A spin-1 Coulomb problem with Rashba coupling, in a Zeeman field

In effective atomic units, H = ½p² + (S_xp_y − S_yp_x) − ½S_z − 1/r, with spin-1 matrices S. Enclose E, the lowest level with J_z = L_z + S_z = 1, in the 2D continuum.

Bounds, including intermediate ones, are rounded outwards (lower ones down, upper ones up), and each ε up to which W ≥ 0 is proved is rounded down. Gaps and percentages come from the printed numbers.

Without the attraction, H₀ has the lowest band ½p² − √(p_y² + p_x² + 0.5²). At its minimum the spin makes an angle with the field whose cosine is 0.5, and the energy is E₀ = −1²/2 − 0.5²/2 = −0.625.

Absorbing the coupling into a matrix gauge field costs at most (1 + 1)/2, so the diamagnetic inequality gives E ≥ −2 − 1 − 0.5 = −3.5. Giving 0.33p² to the attraction puts its lowest level in this sector, n = 1/2, at −2/0.66. Then the band of H₀ − 0.33p² starts at −1²/0.68 − 0.34·0.5²/2 ≥ −1.514. Together, E ≥ −4.545. From above, the trial function e^(−λr) with n, m, spin = 1/2, 0, +1 has ⟨H⟩ = 0.5λ² − 2λ − 0.5, and λ = 2 gives E ≤ −2.5.

To prove E ≥ ε, show that H − ε has no negative eigenvalue. For a share t of the kinetic energy, write H − ε = [t(p² + λ²)/2 − 1/r] + W. The bracket is diagonal in the Sturmians, which are Coulomb functions with the common exponent λ and ⟨1/r⟩ = 1. Its entries are tλn − 1, with n = radial nodes + |m| + ½, so only the first few are negative. If W ≥ 0, then W ≥ WP(PWP)⁻¹PW for any projector P (Aronszajn), and with P on a few Sturmians that leaves a finite matrix. For one function φ, with w = ⟨s, Wφ⟩ on each Sturmian s, the determinant changes sign, so that one negative eigenvalue is lifted, if ⟨φ, Wφ⟩ + Σw²/(tλn − 1) < 0. Sturmians left out of a table have w = 0.

Take t = 0.58, λ = 2.5 and ε = −3.11. Then the band of H₀ − 0.29p² starts at −1²/0.84 − 0.42·0.5²/2 ≥ −1.24298. That is at least ε + tλ²/2 = −1.2975, so W ≥ 0. For the single Sturmian φ with n, m, spin = 1/2, 0, +1,
  Wφ = [0.525/r − 0.015 + (S_xp_y − S_yp_x) − ½S_z]φ.
The table has each operator's element between s and φ at λ = 1. By scaling, w is their sum with the weights −0.015/2.5 = −0.006, 1 and −0.5/2.5 = −0.2, plus 0.525 for s = φ.
s (n, m, spin) | overlap | S_xp_y − S_yp_x | S_z | w | tλn − 1 | w²/(tλn − 1)
1/2, 0, +1 | 1/2 | 0 | 1/2 | 0.4220 | −0.275 | −0.6476
3/2, 0, +1 | −1/2 | 0 | −1/2 | 0.1030 | 1.175 | 0.009029
3/2, 1, 0 | 0 | 1/2 | 0 | 0.5000 | 1.175 | 0.2128
The last column and ⟨φ, Wφ⟩ = 0.4220 add up to −0.0038 < 0. That lifts the bracket's only negative entry, so E ≥ −3.11.

A mixture φ = Σ c·s does better, at t = 0.56, λ = 2.5 and ε = −2.97. Then the band of H₀ − 0.28p² starts at −1²/0.88 − 0.44·0.5²/2 ≥ −1.19137. That covers ε + tλ²/2 = −1.22. With ⟨X⟩ for ⟨s, Xφ⟩ at λ = 2.5,
  w = ⟨s, Wφ⟩ = 1.1·n·c − 0.155⟨1⟩ + ⟨S_xp_y − S_yp_x⟩ − 0.5⟨S_z⟩.
s (n, m, spin) | c | ⟨1⟩ | ⟨S_xp_y − S_yp_x⟩ | ⟨S_z⟩ | w | tλn − 1 | w²/(tλn − 1)
1/2, 0, +1 | 20 | 4.2000 | −1.5000 | 4.2000 | 6.7490 | −0.3 | −151.83
3/2, 0, +1 | −1 | −4.6000 | 0 | −4.6000 | 1.3630 | 1.1 | 1.6889
3/2, 1, 0 | −3 | −1.8000 | 10.000 | 0 | 5.3290 | 1.1 | 25.817
5/2, 0, +1 | 0 | 0.40000 | 1.5000 | 0.40000 | 1.2380 | 2.5 | 0.613
5/2, 1, 0 | 0 | 1.0392 | −0.86603 | 0 | −1.0271 | 2.5 | 0.422
5/2, 2, −1 | 0 | 0 | −3.6742 | 0 | −3.6742 | 2.5 | 5.3999
Here Σ cw = 117.6 and the last column sums to −117.9. Their total is negative, so E ≥ −2.97.

Now P takes all Sturmians with n ≤ N. The upper bound is Rayleigh–Ritz's in the same shells, with its own λ, and both are checked in interval arithmetic.
N | functions | λ | t | lower | upper | gap/binding | seconds, given λ
1/2 | 1 | 2.4 | 0.61 | −3.09 | −2.50 | 0.25 | 0.009
3/2 | 3 | 2.4 | 0.589 | −2.966 | −2.900 | 0.028 | 0.01
5/2 | 6 | 2.5 | 0.56 | −2.95434 | −2.9522 | 9.2e-4 | 0.009
9/2 | 12 | 2.5 | 0.56 | −2.9538991 | −2.9538928 | 2.7e-6 | 0.009
13/2 | 18 | 2.5 | 0.56 | −2.953897776 | −2.953897758 | 7.7e-9 | 0.009
The binding energy obeys 2.328897758 ≤ E₀ − E ≤ 2.328897776, and relative gaps use its lower end. The earlier lower bounds fall short of the best upper one by 23% (diamagnetic inequality), 68% (shared kinetic energy), 6.7% (one-function projection) and 0.69% (mixture).

Perturbation theory from −2 adds −0.5 at first order, and −0.5 (|m| = 1) at second order. Its total, −3.0000, is below the best lower bound by 2.0% of the binding energy.

At N = 5/2 and λ = 2.5, a small t leaves more Sturmians with tλn < 1, and a large t makes W ≥ 0 fail sooner:
t | 1/(tλ) | W ≥ 0 is proved up to ε = | lower
0.06 | 6.67 | −0.837 | none found
0.1 | 4.00 | −0.981 | none found
0.3 | 1.33 | −1.740 | −2.9583
0.56 | 0.714 | −2.942 | −2.95434
0.78 | 0.513 | −4.738 | −4.74

The best Ritz function's moments (uncertified), with the first trial's in brackets, are ⟨1/r⟩ ≈ 4.08 (4.00), ⟨r⟩ ≈ 0.484 (0.500), ⟨S_xp_y − S_yp_x⟩ ≈ −0.961 (0) and ⟨S_z⟩ ≈ 0.865 (1.00). The weights of abs(m) = 0, 1 and 2 are 0.8742, 0.1166 and 0.0092.

Other levels, bounded the same way:
sector | level | lower | upper | level − E ≥ | ≤
J_z = 0 | 1 | −2.8965 | −2.8963 | 0.0573 | 0.0576
J_z = 2 | 1 | −1.1632 | −1.1631 | 1.7906 | 1.7908
J_z = −1 | 1 | −2.1576 | −2.1575 | 0.7962 | 0.7964

The sector's lowest level of H + gS_z is concave in g, and its slope is the mean ⟨S_z⟩. So the chords between lower bounds at ±g and E ≤ −2.953897758 enclose that mean.
g | lower at g | lower at −g | mean ≥ | ≤
0.1 | −2.867858590 | −3.040820649 | 0.8603 | 0.8693
0.01 | −2.945252562 | −2.962551815 | 0.86451 | 0.86541
0.002 | −2.952168024 | −2.955627880 | 0.86486 | 0.86507